Weighted cluster bounds for the Kondo lattice model on the Lieb lattice at n = 1

Spin-½ electrons move on an infinite two-dimensional lattice with sites A, B and C in each cell. Each site i also has a localized spin ½, labelled i′. Each cell's bonds, with the far end's cell offset in brackets, are A–B, A–C, B–A(1,0), C–A(0,1). Coordination numbers are 4 for A, and 2 for B and C.

  H = −Σ_bonds t T_ij + Σ_sites J_K S_i·S_i′,

with T_ij = Σ_σ (c†_iσ c_jσ + h.c.) and S_i the spin at i. Here t = 1 and J_K = 0.5. There is n = 1 electron per site, and e is the ground-state energy per site. How well do clusters of 2 to 5 sites, and stars, bound e from below?

Bounds are rounded outwards (lower ones down, upper ones up), and levels are rounded down unless marked “about”. Unless stated otherwise, gaps and percentages come from the printed numbers.

Single bonds. Sharing each site's terms equally among its bonds writes H as a sum of two-site operators h.
  4 per cell (1 = A, 2 = B): h = −T_12 + 0.125 S_1·S_1′ + 0.25 S_2·S_2′. With N = 0 to 4 electrons the lowest levels are 0, −1.1053, −2.0073, −1.1053 and 0.
The minima add, so e ≥ 4 × (−2.0073)/3 = −2.6764.

Stars. Give each site its own terms and half of each of its bonds. Its neighbours then enter through a single orbital 2, with hopping ½√(Σt²).
  A: Σt² = 4 × 1², so h = −T_12 + 0.5 S_1·S_1′, with lowest levels 0, −0.1875 − 0.0625√265 ≥ −1.2050, −2.0134, −0.1875 − 0.0625√265 ≥ −1.2050 and 0 for N = 0 to 4.
  B and C: Σt² = 2 × 1², so h = −√0.5 T_12 + 0.5 S_1·S_1′, with lowest levels 0, −0.1875 − 0.0625√137 ≥ −0.9191, −1.4342, −0.1875 − 0.0625√137 ≥ −0.9191 and 0 for N = 0 to 4.
So e ≥ [−2.0134 + 2 × (−1.4342)]/3 ≥ −1.6273.

Upper bounds come from trial states. Uncorrelated sites, filled at random so as to minimize just the on-site terms, have energy −0.375. A Fermi sea among frozen local spins (hardly any net spin) gives e ≤ −1.3223. Separate strips holding 7/8 of the bonds, in matrix-product states of bond dimension 120, give e ≤ −1.2850. A gap is the distance from a lower bound to −1.3223, relative to the energy −0.375 + 1.3223 = 0.9473 gained over the uncorrelated sites.

Anderson's clusters. Averaging a ground state over the lattice's symmetries keeps its energy and gives equivalent terms equal means. The equivalent sites are B ~ C. So if a cluster operator h has the same total coefficient, for each type of term, as one cell of H, then 3e = ⟨h⟩, which is at least the lowest level λ of h over all sectors of particle number and Sᶻ. Particle–hole symmetry makes a chemical potential unnecessary. A cluster's means refer to the lowest state of h, or to a mixture if there are several. The table gives the lower bound on e when each total is shared equally, and when the shares are optimized. Sites are named by position, so B10 is site B of cell (1,0).
row | sites | shape | bonds | largest sector | equal weights | optimized | gap | seconds
(a) | A00 B00 C00 | path | 2 | 56 | −1.9794 | −1.9794 | 69% | <0.1
(b) | A00 B00 A10 | path | 2 | 56 | −1.9375 | −1.9375 | 65% | <0.1
(c) | B01 C10 A11 B11 | star | 3 | 346 | −1.6737 | −1.6737 | 37% | <0.1
(d) | A00 B00 C00 A01 | path | 3 | 346 | −2.0024 | −1.8985 | 61% | 0.3
(e) | B01 C10 A11 B11 C11 | star | 4 | 2252 | −1.4913 | −1.4913 | 18% | 0.4
With equal weights (d) loses to some smaller cluster.

Number the sites as listed, from 1. Row (d) has bonds 12 13 34. In its certificate, h is the sum over rows of the coefficient times the average of the operators.
operators | equal share | mean at equal shares (uncertified) | optimized coefficient, rounded
T_ij, total −4:
  T_12 | 1/3 | 1.77 | −0.63
  T_13 | 1/3 | 0.90 | −2
  T_34 | 1/3 | 1.77 | −1.37
S_i·S_i′ on A, total 0.5:
  S_1·S_1′ | 1/2 | −0.05 | 0.4
  S_4·S_4′ | 1/2 | −0.07 | 0.1
S_i·S_i′ on B and C, total 1:
  S_2·S_2′ | 1/2 | −0.08 | 0.05
  S_3·S_3′ | 1/2 | −0.05 | 0.95
With 0, 1, 2, … electrons the lowest levels are about 0.00, −2.86, −5.00, −5.39, −5.695, −5.39, −5.00, −2.86, 0.00. The proved minimum gives e ≥ −5.6954/3 ≥ −1.8985. Equal weights let ⟨T_34⟩ exceed ⟨T_13⟩ by 0.87, and the optimum brings both to about 1.40.

Reweighting (d) gains 0.1039, or 15% of its gap at equal weights. By the unrounded bounds of separate runs, reweighting only T_ij gives 87% of that gain and only S_i·S_i′ gives 2%.

The gap 0.5762 of (d) splits among the terms of H by the difference of their uncertified means:
term | coefficient per site | mean in the bound | in the best trial state | part of the gap
T_ij | −4/3 | 1.403 | 0.956 | 0.596
S_i·S_i′ on A | 1/6 | −0.053 | −0.019 | 0.006
S_i·S_i′ on B and C | 1/3 | −0.056 | −0.135 | −0.026

Result: −1.4913 ≤ e ≤ −1.3223, a gap of 18%. The lower bound comes from row (e), by a separate certificate that is not shown.